A particle on a graph of six sites and nine bonds with four leads

A particle hops with amplitude −1 along the bonds 1–2, 1–3, 2–3, 2–4, 3–4, 3–5, 3–6, 4–6, 5–6, and along semi-infinite chains: two at site 4 and two at site 5. The graph's sites have energies ε, and the chains' sites 0. Is the bottom of the spectrum, E₀, a bound state below the band edge −2?
  (a) ε = (1, 1, 0, 0, 0, −1)
  (b) ε = (0, 0, 0, 0, 0, 0)
  (c) ε = (1, 1, 1, 1, 1, 0)
  (d) ε = (1, 2, 1, 0, 0, 0)

Bounds are rounded outwards (lower ones down, upper ones up). Percentages come from the rounded numbers as printed.

(a) No hopping is positive, so for any positive ψ, H minus the ratios Hψ/ψ is a sum of squares. The least ratio is therefore a lower bound, even if ψ is not normalizable. Let ψ change by a factor x with each step out along a chain, where the ratio is then −x − 1/x. With x = 1/3 and ψ = (10, 14, 28, 25, 20, 29), Hψ on the graph is
  10 − 14 − 28 = −32, 14 − 10 − 28 − 25 = −49, −10 − 14 − 25 − 20 − 29 = −98, −14 − 28 − 29 − 50/3 = −263/3, −28 − 29 − 40/3 = −211/3, −29 − 28 − 25 − 20 = −102
The least ratio is −102/29 there and −10/3 outside, so E₀ ≥ −102/29 ≥ −3.5173.

For an upper bound, take x = 1/3 and ψ = (2, 3, 6, 5, 4, 6). A chain at site i has the amplitudes ψᵢx, ψᵢx², …, which add ψᵢ²x²/(1 − x²) to the squared norm and −2ψᵢ²x/(1 − x²) to the energy. Over the chains Σψᵢ² = 82, so ⟨H⟩ = [−2(6 + 12 + 18 + 15 + 30 + 24 + 36 + 30 + 24) + 4 + 9 − 36 − 82·(3/4)]/[126 + 82·(1/8)] = −1898/545 ≤ −3.4825. As that is below −2, the particle binds.

Hence −3.5173 ≤ E₀ ≤ −3.4825, a gap of 2.3% of the trial state's binding energy (3.4825 − 2 = 1.4825). Numerically (uncertified) E₀ ≈ −3.4866, so the lower bound has 88% of the slack.

(b) With x = 1/3 and ψ = (8, 11, 16, 14, 10, 12), Hψ is
  −11 − 16 = −27, −8 − 16 − 14 = −38, −8 − 11 − 14 − 10 − 12 = −55, −11 − 16 − 12 − 28/3 = −145/3, −16 − 12 − 20/3 = −104/3, −16 − 14 − 10 = −40
The least ratio is −52/15 there and −10/3 outside, so E₀ ≥ −52/15 ≥ −3.4667.

For an upper bound, take x = 1/3 and ψ = (4, 6, 8, 7, 5, 6). Over the chains Σψᵢ² = 148, so ⟨H⟩ = [−2(24 + 32 + 48 + 42 + 56 + 40 + 48 + 42 + 30) − 148·(3/4)]/[226 + 148·(1/8)] = −1670/489 ≤ −3.4151. As that is below −2, the particle binds.

Hence −3.4667 ≤ E₀ ≤ −3.4151, a gap of 3.6% of the trial state's binding energy (3.4151 − 2 = 1.4151). Numerically E₀ ≈ −3.4184, so the lower bound has 94% of the slack.

(c) With x = 4/9 and ψ = (12, 17, 26, 24, 18, 25), Hψ is
  12 − 17 − 26 = −31, 17 − 12 − 26 − 24 = −45, 26 − 12 − 17 − 24 − 18 − 25 = −70, 24 − 17 − 26 − 25 − 64/3 = −196/3, 18 − 26 − 25 − 16 = −49, −26 − 24 − 18 = −68
The least ratio is −49/18 there and −97/36 outside, so E₀ ≥ −49/18 ≥ −2.7223.

For an upper bound, take x = 4/9 and ψ = (3, 4, 6, 6, 4, 6). Over the chains Σψᵢ² = 104, so ⟨H⟩ = [−2(12 + 18 + 24 + 24 + 36 + 24 + 36 + 36 + 24) + 9 + 16 + 36 + 36 + 16 − 104·(72/65)]/[149 + 104·(16/65)] = −2351/873 ≤ −2.6930. As that is below −2, the particle binds.

Hence −2.7223 ≤ E₀ ≤ −2.6930, a gap of 4.2% of the trial state's binding energy (2.693 − 2 = 0.693). Numerically E₀ ≈ −2.6981, so the lower bound has 83% of the slack.

(d) With x = 2/5 and ψ = (10, 14, 26, 30, 24, 27), Hψ is
  10 − 14 − 26 = −30, 28 − 10 − 26 − 30 = −38, 26 − 10 − 14 − 30 − 24 − 27 = −79, −14 − 26 − 27 − 24 = −91, −26 − 27 − 96/5 = −361/5, −26 − 30 − 24 = −80
The least ratio is −79/26 there and −29/10 outside, so E₀ ≥ −79/26 ≥ −3.0385.

For an upper bound, take x = 2/5 and ψ = (3, 4, 8, 9, 7, 8). Over the chains Σψᵢ² = 260, so ⟨H⟩ = [−2(12 + 24 + 32 + 36 + 72 + 56 + 64 + 72 + 56) + 9 + 32 + 64 − 260·(20/21)]/[283 + 260·(4/21)] ≤ −2.9790. As that is below −2, the particle binds.

Hence −3.0385 ≤ E₀ ≤ −2.9790, a gap of 6.1% of the trial state's binding energy (2.979 − 2 = 0.979). Numerically E₀ ≈ −2.9804, so the lower bound has 98% of the slack.